Band minimum with Rashba spin–orbit coupling, in a square lattice with plane group p4

A spin-½ particle in the infinite plane has H = p² + 0.5 p₁σy − 0.5 p₂σx + V, where p₁ and p₂ are the components of −i∇ along ∇x and across it (on the side of ∇y), and

V = −0.4 C₁ + 0.1 C₂
C₁ = cos x + cos y
C₂ = cos(3x + y) + cos(x − 3y)

Lengths are in units of a/2π and energies of (2πħ/a)²/2m, for a square of side a. Reciprocal vectors G = (h, j) have integer entries, and |G|² = h² + j². Bound its least energy E₁ over all Bloch vectors.

Bounds are rounded outwards (lower ones down, upper ones up), and squared distances are rounded up. Percentages come from the printed numbers.

Term by term V ≥ −(0.4×2 + 0.1×2) = −1, and subdividing the cell proves V ≥ v = −0.735. First bound E₀, the least energy of p² + V, whose eigenfunction is positive and so fully symmetric.

function | t = p² | mean square
f₁ = 1 | 0 | 1
f₂ = cos x + cos y | 1 | 1
f₃ = cos x cos y | 2 | 1/4
f₄ = cos 2x + cos 2y | 4 | 1
f₅ = cos(2x + y) + cos(x − 2y) | 5 | 1
f₆ = cos 3x + cos 3y | 9 | 1
f₇ = cos(3x + y) + cos(x − 3y) | 10 | 1
f₈ = cos(3x + 2y) + cos(2x − 3y) | 13 | 1
f₉ = cos(4x + y) + cos(x − 4y) | 17 | 1

C₁f₁ = f₂
C₂f₁ = f₇
Vf₁ = −0.4 f₂ + 0.1 f₇
C₁f₂ = f₁ + 2 f₃ + (1/2) f₄
C₂f₂ = (1/2) f₅ + (1/2) f₆ + (1/2) f₈ + (1/2) f₉
Vf₂ = −0.4 f₁ − 0.8 f₃ − 0.2 f₄ + 0.05 f₅ + 0.05 f₆ + 0.05 f₈ + 0.05 f₉

Orthogonal to f₁ and f₂, p² + V ≥ t + v ≥ 2 − 0.735 = 1.265. So E = −0.157 is a lower bound if the Schur complement of p² + V − E on f₁ and f₂ is nonnegative. Each other function lowers that by at most the product of its couplings over t + v − E, which leaves [[a, b], [b, c]], with
a = 0.157 − 0.01/9.422 ≥ 0.1559
c = 1.157 − 0.16/1.422 − 0.04/3.422 − 0.0025/4.422 − 0.0025/8.422 − 0.0025/12.422 − 0.0025/16.422 ≥ 1.0315
b = −0.4
As a > 0 and ac ≥ b², E₀ ≥ −0.157. From above, f₁ + u f₂ has energy (−0.8 u + u²)/(1 + u²), and u = 0.35 gives E₀ ≤ −0.140. More functions give −0.15098 ≤ E₀ ≤ −0.15097.

Without V the least energy is min [p² − 0.5 |p|] = −0.0625, so E₁ ≥ −0.7975. Multiplying the minimizing spinor plane wave by that eigenfunction gives E₁ ≤ E₀ − 0.0625 ≤ −0.2134. Completing squares, H = (p₁ + 0.25σy)² + (p₂ − 0.25σx)² − 0.125 + V. A gauge field, even a matrix one, can't bring the kinetic energy below that of the spinor's modulus, so this diamagnetic inequality gives E₁ ≥ E₀ − 0.125 ≥ −0.2760. Or give a share s of p² to the spin terms and the rest to V, and add the two parts' least energies. These rows include the best of s = 0.1, 0.2, …, 0.9:

s | spin part ≥ | lattice part ≥ | E₁ ≥
0.2 | −0.3125 | −0.1829 | −0.4954
0.4 | −0.1563 | −0.2296 | −0.3859
0.6 | −0.1042 | −0.3021 | −0.4063

V's symmetries, with the spin turned to match, and time reversal leave 1/4 of the zone, a triangle with corners Γ = (0, 0), M = (1/2, 1/2) and M′ = (1/2, −1/2). Keep 138 spinor waves, and use H ≥ p² − 0.5 |p| − 0.735 on the rest, with |p| ≥ |G| − max |k|, in a Schur complement at energy 0.5, to get a lower matrix. Cut the domain into cells, and let μ be the lower matrix's least eigenvalue at k, which is at most the lowest band there. For any point c, μ − |k − c|² is concave in k, so its least value at the corners bounds the whole cell. With rounded entries, eight triangles give E₁ ≥ −0.2491:

corners | μ there | c | squared distance to c | least difference
Γ, (1/8, 1/8), (1/4, 0) | −0.1880, −0.2272, −0.2288 | (0.19, 0.06) | 0.0397, 0.0085, 0.0072 | −0.2360
Γ, (1/4, 0), (1/8, −1/8) | −0.1880, −0.2288, −0.2272 | (0.19, −0.06) | 0.0397, 0.0072, 0.0085 | −0.2360
(1/8, −1/8), (1/4, 0), (1/4, −1/4) | −0.2272, −0.2288, −0.2299 | (0.25, −0.13) | 0.0157, 0.0169, 0.0144 | −0.2457
(1/8, 1/8), (1/4, 1/4), (1/4, 0) | −0.2272, −0.2299, −0.2288 | (0.25, 0.13) | 0.0157, 0.0144, 0.0169 | −0.2457
(1/4, −1/4), (1/2, 0), M′ | −0.2299, −0.1838, −0.1521 | (0.38, −0.22) | 0.0178, 0.0628, 0.0928 | −0.2477
(1/4, 0), (1/4, 1/4), (1/2, 0) | −0.2288, −0.2299, −0.1838 | (0.28, 0.13) | 0.0178, 0.0153, 0.0653 | −0.2491
(1/4, 0), (1/2, 0), (1/4, −1/4) | −0.2288, −0.1838, −0.2299 | (0.28, −0.13) | 0.0178, 0.0653, 0.0153 | −0.2491
(1/4, 1/4), M, (1/2, 0) | −0.2299, −0.1521, −0.1838 | (0.38, 0.22) | 0.0178, 0.0928, 0.0628 | −0.2477

Ritz's value at about (0.195, 0.195), found by the bisection below, gives E₁ ≤ −0.233315. The slack is the distance to the best upper bound, as a share of E₀ − E₁ ≈ 0.0823. Now bisect the worst cell repeatedly, each half keeping its parent's bound if that is better. Here the corner values and distances aren't rounded.

method | E₁ ≥ | slack | time
diamagnetic | −0.2760 | 52% | –
sharing, s = 0.4 | −0.3859 | 185% | –
one triangle | −0.4034 | 207% | 20 ms
eight triangles | −0.2468 | 16% | 0.2 s
30 triangles | −0.2348 | 1.8% | 0.9 s
120 triangles | −0.233317 | 0.0024% | 3.8 s

So −0.233317 ≤ E₁ ≤ −0.233315. At Γ the band is at least −0.1880, so the minimum isn't there. The spin terms gain between 1.31 and 1.32 times what they do without V. At other couplings:

spin–orbit terms times | E₀ − E₁ | without V | a near-best k
0.5 | [0.0197, 0.0198] | 0.0156 | (0.09, 0.09)
1 | [0.0823, 0.0824] | 0.0625 | (0.20, 0.20)
1.5 | [0.1956, 0.1957] | 0.1406 | (0.32, 0.32)